Two unequal rooms joined by one door

The hard box 0 < x < 11, 0 < y < 6 has a thin hard wall at x = 7, open for 2 < y < 3. Bound the lowest levels of the continuum −∇².

Bounds, including those on the lowest level's shift, are rounded outwards (lower ones down, upper ones up). Gaps, percentages and the shift come from the printed numbers.

Without the wall, the first levels are 157π²/4356 = 0.3557 and 265π²/4356 = 0.6004. With the door shut, the first is 85π²/1764 = 0.4755762. At energy E, the mode sin qy with q = mπ/6 has κ = √(q² − E), and with unit value at the wall and zero at both ends, its slope drops there by D = κ(coth 7κ + coth 4κ).

Weinstein's method lowers the levels by relaxing ψ = 0 on the wall to the single condition ∫gψ dy = 0. Take g = 2 on (0, 1.75), 10 on (1.75, 2), 12 on (3, 3.25) and 3 on (3.25, 6), so that G = ∫g sin qy dy = [2 + 8 cos(7q/4) − 10 cos(2q) + 12 cos(3q) − 9 cos(13q/4) − 3 cos(6q)]/q. At E = 0.469:

m | κ | D | G | G²/D ≤
1 | 0.441412i | −8.616 | 11.545 | −15.46
2 | 0.7922 | 1.587 | −1.315 | 1.09
3 | 1.4136 | 2.827 | 2.651 | 2.49
4 | 1.9793 | 3.959 | 0.610 | 0.10
5 | 2.527 | 5.054 | 1.694 | 0.57
6 | 3.066 | 6.132 | −3.495 | 2.00
7 | 3.6006 | 7.201 | 0.216 | 0.01
8 | 4.1324 | 8.265 | 3.700 | 1.66
9 | 4.6624 | 9.325 | 4.298 | 1.99
10 | 5.191 | 10.38 | −2.559 | 0.64

The later terms add at most 3.57, for a total of at most −1.34. A negative total means that the constraint removes the one level below E, so λ₁ ≥ 0.469. From above, let ψ solve −∇²ψ = Eψ in each room. Across the door it is piecewise linear, with 0 at the ends and 1 at 2.5. Its transform is F = [−2 sin(2q) + 4 sin(5q/2) − 2 sin(3q)]/q². At E = 0.473:

m | κ | D | F | F²D ≤
1 | 0.44592i | −22.22 | 0.4802 | −5.123
2 | 0.7897 | 1.582 | 0.244 | 0.095
3 | 1.412233 | 2.825 | −0.336 | 0.319
4 | 1.97825 | 3.9565 | −0.39486 | 0.617
5 | 2.526 | 5.052 | 0.112 | 0.064
6 | 3.0654 | 6.131 | 0.4053 | 1.008
7 | 3.600 | 7.200 | 0.097 | 0.068
8 | 4.132 | 8.264 | −0.296 | 0.725
9 | 4.662 | 9.324 | −0.2174 | 0.441
10 | 5.191 | 10.38 | 0.1361 | 0.193

The later terms add at most 1.398, for a total of at most −0.195. This has the sign of ∫|∇ψ|² − Eψ², so λ₁ ≤ 0.473. With several functions of each kind the sums become matrices, whose negative eigenvalues count the levels. The first row below starts afresh, with a constant g on each piece of wall and a single hat function in each door, and later rows subdivide these, most finely near the wall's tips.

functions g, ψ | λ₁ | λ₂ | λ₃ | λ₄ | λ₁'s gap/shift | time
2, 1 | 0.4632 to 0.4729 | 0.816 to 0.876 | 1.042 to 1.070 | 1.293 to 1.298 | 258% | 0.1 s
8, 3 | 0.4711 to 0.4724 | 0.8658 to 0.8725 | 1.063 to 1.068 | 1.296 to 1.298 | 35% | 0.2 s
15, 7 | 0.47166 to 0.47193 | 0.8686 to 0.8703 | 1.065 to 1.067 | 1.296 to 1.298 | 7.2% | 0.2 s
30, 17 | 0.471793 to 0.471816 | 0.8694 to 0.8696 | 1.065 to 1.066 | 1.297 to 1.298 | 0.61% | 0.3 s

The shift of λ₁ from the shut room is 0.003760 to 0.003784, and the table divides by the first. That is 3.1% of what removing the wall would give, with 17% of it open.